33 particles with the Riesz repulsion 1/r⁹ in a periodic 3D cell

33 identical classical particles lie in a periodic cell of volume 33, which is a cube. They and their images interact by v(r) = 1/r⁹. Enclose e₀, the least value of the energy per particle e.

Bounds are rounded outwards (lower ones down, upper ones up). Gaps come from the printed bounds.

The edges are 3.208, 3.208, 3.208, and the wave exp(2πik·x) with indices (n₁ n₂ n₃) has k² = q/10.288, where q = n₁² + n₂² + n₃². Take Ewald's split v = s + w with s = ∫ exp(−τr²) τ^(7/2) dτ/Γ(9/2) over τ > π, and let a hat denote the Fourier transform. Then e = b + ½ Σ s(r) + ½ Σ m ŵ(k). The first sum is over a particle's partners and images, averaged over particles, and the second over k ≠ 0, with m = |Σ exp(2πik·x)|²/1089. The constant is b = [ŵ(0) − w(0)]/2 = 0.8246. Both sums are nonnegative, so e₀ ≥ 0.82.

A Bravais lattice fits if its reciprocal basis has integer indices with determinant ±33. The best found are:
basis | q | first three r (partners) | ½ Σ s | ½ Σ m ŵ | e, at most
(3 1 0) (2 −1 −3) (2 −3 0) | 10, 14, 13 | 1.042 (2), 1.069 (2), 1.091 (2) | 1.375 | 0.249 | 2.449
(1 3 0) (1 −1 −3) (3 −2 0) | 10, 11, 13 | 1.001 (2), 1.056 (2), 1.069 (2) | 1.6423 | 0.2673 | 2.735
(1 0 3) (1 −3 0) (3 2 0) | 10, 10, 13 | 0.967 (2), 1.069 (4), 1.206 (4) | 1.8684 | 0.2834 | 2.977
(1 −3 0) (1 −1 −3) (3 2 0) | 10, 11, 13 | 0.942 (2), 1.069 (2), 1.158 (2) | 1.989 | 0.275 | 3.089
The best of 304 numerical descents is lower by 0.089. A particle's nearest partners average 9.27 at 1.06–1.16, 0.36 at 1.17–1.20, 2.06 at 1.22–1.26 and 0.67 at 1.37, and its verified energy gives e₀ ≤ 2.360.

Following Delsarte and Yudin, move a function g(x) = Σ g_k cos(2πk·x)/33 from the first sum to the second. Both stay nonnegative if g lies below s summed over images and g_k ≥ −ŵ(k), and the bound rises by [g₀ − g(0)]/2. Linear programs find g, and Taylor bounds on boxes prove the inequality. Gaps are relative to the 1.54 between b and the upper bound. Unused waves have g_k = 0, so their ½ Σ m ŵ is dropped, which is listed for the best trial on the same scale. The relaxed (dual) optimum can give an unused wave an impossible m ≤ −0.002, and the first with k² < 5.5 is named.
q up to | waves | lower bound | gap | dropped | violated | seconds
3 | 26 | 0.91 | 94% | 16% | m(2 0 0) = −0.77 | 0.1
6 | 80 | 1.650 | 46% | 16% | m(2 2 0) = −0.15 | 0.3
12 | 178 | 1.860 | 32% | 10% | m(4 1 0) = −0.091 | 0.3
25 | 514 | 2.112 | 16% | under 0.1% | m(4 3 1) = −0.066 | 1.5
37 | 948 | 2.126 | 15% | under 0.1% | m(5 4 1) = −0.040 | 3.5
50 | 1502 | 2.127 | 15% | under 0.1% | m(5 5 1) = −0.0097 | 3.2
So 2.127 ≤ e₀ ≤ 2.360.

Some waves of the best certificate, with m averaged over those related by symmetry (uncertified; 0 means zero within the solvers' tolerance):
indices | number | q | k | ŵ | ŵ + g_k | m, relaxed | m, trial
(1 0 0) | 6 | 1 | 0.312 | 3.20 | 8.34 | 0 | 6×10⁻⁵
(1 1 0) | 12 | 2 | 0.441 | 2.12 | 5.71 | 0 | 0.0001
(1 1 1) | 8 | 3 | 0.540 | 1.42 | 3.85 | 0 | 3×10⁻⁵
(2 0 0) | 6 | 4 | 0.624 | 0.966 | 2.56 | 0 | 8×10⁻⁶
(2 1 0) | 24 | 5 | 0.697 | 0.661 | 1.62 | 0 | 6×10⁻⁵
(2 1 1) | 24 | 6 | 0.764 | 0.455 | 1.00 | 0 | 0.00033
(2 2 0) | 12 | 8 | 0.882 | 0.219 | 0.310 | 0 | 2×10⁻⁵
(2 2 1) | 24 | 9 | 0.935 | 0.153 | 0.168 | 0 | 0.010
(3 0 0) | 6 | 9 | 0.935 | 0.153 | 0.15 | 0 | 0.0069
(3 1 0) | 24 | 10 | 0.986 | 0.107 | 0.050 | 0 | 0.031
(3 1 1) | 24 | 11 | 1.034 | 0.0750 | 0 | 0.032 | 0.017
(2 2 2) | 8 | 12 | 1.080 | 0.0528 | 0.013 | 0 | 0.0042
(3 2 0) | 24 | 13 | 1.124 | 0.0372 | 0 | 0.26 | 0.20
(3 2 1) | 48 | 14 | 1.167 | 0.0263 | 0 | 0.11 | 0.10
(4 0 0) | 6 | 16 | 1.247 | 0.0132 | 0 | 0.26 | 0.0001
(3 2 2) | 24 | 17 | 1.285 | 0.00938 | 0.013 | 0 | 0.0081
(4 1 0) | 24 | 17 | 1.285 | 0.00938 | 0.0069 | 0 | 0.050
(3 3 0) | 12 | 18 | 1.323 | 0.00667 | 0.043 | 0 | 0.0014
(4 1 1) | 24 | 18 | 1.323 | 0.00667 | 0.015 | 0 | 0.010
Over all waves, and from unrounded values, the trial's ½ Σ (ŵ + g_k) m is 38% of the gap, with 9% from (2 2 1), and its pairs' s − g is the rest.

The infinite fcc crystal has e = 2.208. That lies within the enclosure, so no frustration is proved.